Bounds on the lowest ²A₁ and ⁴B₂ levels of BH₂⁴⁺ (isosceles triangle with apex angle 90°, R = 0.6 bohr)

Three electrons move in the continuum around fixed nuclei: H(1) and H(2) are each a distance R from B, at an angle of 90°, where R = 0.6. In atomic units Ĥ = h₁ + h₂ + h₃ + 1/r₁₂ + 1/r₁₃ + 1/r₂₃, with h = −∇²/2 − 1/r_H(1) − 5/r_B − 1/r_H(2). Energies omit the nuclear repulsion, 2·5/0.6 + 1/0.849 ≈ 17.845. The point group is C2v, with H(1) at (0, 0.42, −0.30), B at (0, 0, 0.12) and H(2) at (0, −0.42, −0.30). In each of the sectors ²A₁ (totally symmetric) and ⁴B₂ (transforming like y), the levels are E₀ ≤ E₁ ≤ …, with each multiplet counted once. Enclose E₀.

Bounds are rounded outwards (lower ones and ρ down, upper ones up). Percentage gaps come from the printed numbers.

The simplest bound unites the centres. With the hydrogen-like g_A = −∇²/2 − 7/r_A, h = (1/7)g_H(1) + (5/7)g_B + (1/7)g_H(2), so dropping the repulsion and filling each g's shells gives at least −55.125 for doublets (1s² 2s) and −36.75 for quartets (1s 2s 2p). The states of h below −1.23 are counted by the eigenvalues above 1 of its Birman–Schwinger kernel. Expanding that in 1950 Sturmians, with a bound on the rest, shows that eigenvalue number 31 is at most 0.903, so there are only 30: 13×a₁ + 7×b₂ + 7×b₁ + 3×a₂. Gaussian orbitals |i⟩ approximate those, and 3×b₁ + 3×b₂ + 6×a₁ + a₂ more allow for correlation. Bounds on their residuals prove h ≥ Σ eᵢ|i⟩⟨i| − 1.23(1 − P), where P projects on all 43. These are the main ones used below, with their radius about the centre of charge, their mean inverse distance from each kind of centre (which shows where they sit) and their e:

orbital | √⟨r²⟩ | ⟨1/r_H(1)⟩ | ⟨1/r_B⟩ | e
1a₁ | 0.357 | 1.70 | 5.00 | −15.854
2a₁ | 0.828 | 1.69 | 1.67 | −6.136
1b₂ | 0.844 | 1.59 | 1.53 | −5.890
1b₁ | 0.906 | 1.17 | 1.47 | −5.307
3a₁ | 1.1 | 0.91 | 1.42 | −4.838
2b₂ | 1.5 | 0.85 | 0.82 | −2.817
4a₁ | 1.7 | 0.83 | 0.78 | −2.794
1a₂ | 1.6 | 0.75 | 0.75 | −2.681
5a₁ | 1.9 | 0.73 | 0.75 | −2.676
3b₂ | 2.0 | 0.70 | 0.71 | −2.619

Without repulsion a configuration has its bare energy, the sum of its e. Bazley's projection restores part of the repulsion: by Cauchy–Schwarz, 1/r₁₂ is at least the operator that is (Q r₁₂ Q)⁻¹ on a set Q of orbital pairs and 0 elsewhere. One use of it is to split Ĥ into pairs, as half the sum of hᵢ + hⱼ + 2/rᵢⱼ. Each term is then above −19.578 (³A₁) as a triplet and −26.299 (¹A₁) as a singlet. That gives (3/4)(−19.578 − 26.299) ≥ −34.408 for doublets, which have on average 3/2 pairs of each kind, and (3/2)(−19.578) ≥ −29.367 for quartets, whose three pairs are all triplets. With the three projected repulsions kept together, a state with an electron outside P is only known to lie above the other two electrons' bound plus that electron's −1.23. That is a ceiling on the bounds, at −28.907 − 1.23 = −30.137 for doublets and −20.737 − 1.23 = −21.967 for quartets. With all pairs in Q, the sectors with the lowest bounds are:

sector | lowest configuration | bare | configurations | E₀ ≥
²A₁ | (1a₁)² 2a₁ | −15.854 − 15.854 − 6.136 = −37.844 | 7184 | −32.531
²B₂ | (1a₁)² 1b₂ | −15.854 − 15.854 − 5.890 = −37.598 | 6620 | −32.272
²B₁ | (1a₁)² 1b₁ | −15.854 − 15.854 − 5.307 = −37.015 | 6620 | −31.832
²A₂ | (1a₁)² 1a₂ | −15.854 − 15.854 − 2.681 = −34.389 | 6064 | −30.302
⁴B₂ | 1a₁ 2a₁ 1b₂ | −15.854 − 6.136 − 5.890 = −27.880 | 3100 | −24.462
⁴B₁ | 1a₁ 2a₁ 1b₁ | −15.854 − 6.136 − 5.307 = −27.297 | 3100 | −23.967
⁴A₁ | 1a₁ 2a₁ 3a₁ | −15.854 − 6.136 − 4.838 = −26.828 | 3193 | −23.803
⁴A₂ | 1a₁ 1b₂ 1b₁ | −15.854 − 5.890 − 5.307 = −27.051 | 2948 | −23.674

The next bare energies in ²A₁ are (1a₁)² 3a₁ at −36.546, (1a₁)² 4a₁ at −34.502 and (1a₁)² 5a₁ at −34.384. The next bare energies in ⁴B₂ are 1a₁ 1b₂ 3a₁ at −26.582, 1a₁ 2a₁ 2b₂ at −24.807 and 1a₁ 2a₁ 3b₂ at −24.609. With Q limited to pairs of the lowest orbitals (43 s in all), the ceiling and the first two levels' bounds are:

orbitals | ²A₁ ceiling | E₀ ≥ | E₁ ≥ | ⁴B₂ ceiling | E₀ ≥ | E₁ ≥
2 | −30.590 | −34.199 | −33.202 | −22.975 | −26.768 | −26.584
3 | −30.584 | −34.193 | −33.193 | −22.392 | −25.450 | −24.764
4 | −30.579 | −34.188 | −33.188 | −22.107 | −25.450 | −24.764
6 | −30.529 | −33.136 | −32.213 | −22.096 | −24.751 | −23.769
9 | −30.519 | −33.081 | −32.201 | −22.067 | −24.712 | −23.760
13 | −30.514 | −33.070 | −32.190 | −22.064 | −24.675 | −23.722
30 | −30.490 | −33.029 | −32.122 | −22.051 | −24.647 | −23.671
36 | −30.410 | −32.885 | −31.995 | −22.010 | −24.550 | −23.585
43 | −30.137 | −32.531 | −31.668 | −21.967 | −24.462 | −23.508

For a normalized ψ of K symmetrized correlated Gaussians, λ = ⟨Ĥ⟩ is an upper bound and r = (Ĥ − λ)ψ is the residual. If λ < ρ ≤ E₁, then (Ĥ − E₀)(Ĥ − ρ) ≥ 0, which gives Temple's E₀ ≥ λ − ‖r‖²/(ρ − λ). Even with half its kinetic energy, h is certified to stay above −29. So with T the electrons' kinetic energy and any s > 0, Ĥ + c ≥ (T + s)/2 for c = 87 + s/2. Dividing the product by Ĥ + c discounts the residual's short wavelengths, and gives the weighted bound E₀ ≥ λ − μ(ρ + c)/(ρ − λ) for a certified μ ≥ 2⟨r|(T + s)⁻¹|r⟩. Both norms are rounded up far enough to cover the rounding of λ.

²A₁ has ρ = −31.67, s = 20 and c = 97:

K | λ | ‖r‖² | μ | Temple's bound | weighted bound | seconds
2 | −31.418 | 317 | 1.19 | no bound | no bound | 0.2
4 | −31.842 | 214 | 0.499 | −1276.1 | −221.375 | 0.4
8 | −32.124 | 166 | 0.262 | −397.8 | −69.826 | 1
16 | −32.229 | 114 | 0.118 | −236.2 | −46.020 | 2.6
32 | −32.281 | 69.2 | 0.0361 | −145.6 | −36.141 | 8.0
64 | −32.295 | 40.3 | 0.00924 | −96.8 | −33.261 | 26
128 | −32.299 | 18.3 | 0.00199 | −61.4 | −32.506 | 95

In the last row ρ − λ = 0.629, so the weighted bound subtracts 0.00199·65.33/0.629 ≤ 0.207.

⁴B₂ has ρ = −23.508, s = 20 and c = 97:

K | λ | ‖r‖² | μ | Temple's bound | weighted bound | seconds
2 | −23.440 | 201 | 0.919 | no bound | no bound | 0.2
4 | −23.900 | 132 | 0.503 | −360.7 | −118.203 | 0.6
8 | −24.236 | 118 | 0.256 | −186.4 | −50.080 | 1.5
16 | −24.356 | 82.1 | 0.102 | −121.2 | −33.196 | 3.8
32 | −24.405 | 42.7 | 0.0328 | −72.1 | −27.093 | 9.1
64 | −24.418 | 22.9 | 0.00928 | −49.6 | −25.168 | 28
128 | −24.422 | 18.6 | 0.00285 | −44.8 | −24.652 | 93

In the last row ρ − λ = 0.914, so the weighted bound subtracts 0.00285·73.492/0.914 ≤ 0.230.

Here are the lower bounds together. In brackets is each one's gap to the best upper bound, relative to the ionization energy (the ion's ground energy, from a separate trial function, less this level's upper bound: −28.718 + 32.299 = 3.581 for ²A₁) and the mean electron repulsion (3.220 for ⁴B₂).

method | ²A₁ | ⁴B₂
united centres | −55.125 (637%) | −36.75 (383%)
bare | −37.844 (155%) | −27.880 (107%)
pairs | −34.408 (59%) | −29.367 (154%)
Bazley, 43 orbitals | −32.531 (6.5%) | −24.462 (1.2%)
Temple | −61.4 (813%) | −44.8 (633%)
weighted | −32.506 (5.8%) | −24.652 (7.1%)
E₀ ∈ | [−32.506, −32.299] | [−24.462, −24.422]

⁴B₂ − ²A₁ is in [7.837, 8.084], and the first row whose bound on ⁴B₂ proves that order is "bare". Adding at least 17.845 for the centres puts ²A₁ above −14.661, at least 7.811 above separated ground-state B³⁺ + H + H⁺ (at most −(5 − 5/16)² − 1/2 ≤ −22.472, by a screened 1s² trial function). Adding at least 17.845 for the centres puts ⁴B₂ above −6.617, at least 6.883 above separated ground-state B⁴⁺ + H + H (−25/2 − 1/2 − 1/2 = −13.5). The lowest doublet is ²A₁, as the same methods give ²B₂ ≥ −32.272, ²B₁ ≥ −31.832 and ²A₂ ≥ −30.302. The lowest quartet is ⁴B₂, as the same methods give ⁴B₁ ≥ −23.967, ⁴A₁ ≥ −23.803 and ⁴A₂ ≥ −23.674. The last trial functions have these means, which are not bounds (Σ runs over the electrons or their pairs, and equivalent centres are averaged):

state | kinetic energy | r₁₂ | Σ1/rᵢⱼ | Σ1/r_H(1) | Σ1/r_B
²A₁ | 25.953 | 0.877 | 5.127 | 4.816 | 10.750
⁴B₂ | 20.501 | 1.13 | 3.220 | 4.656 | 7.766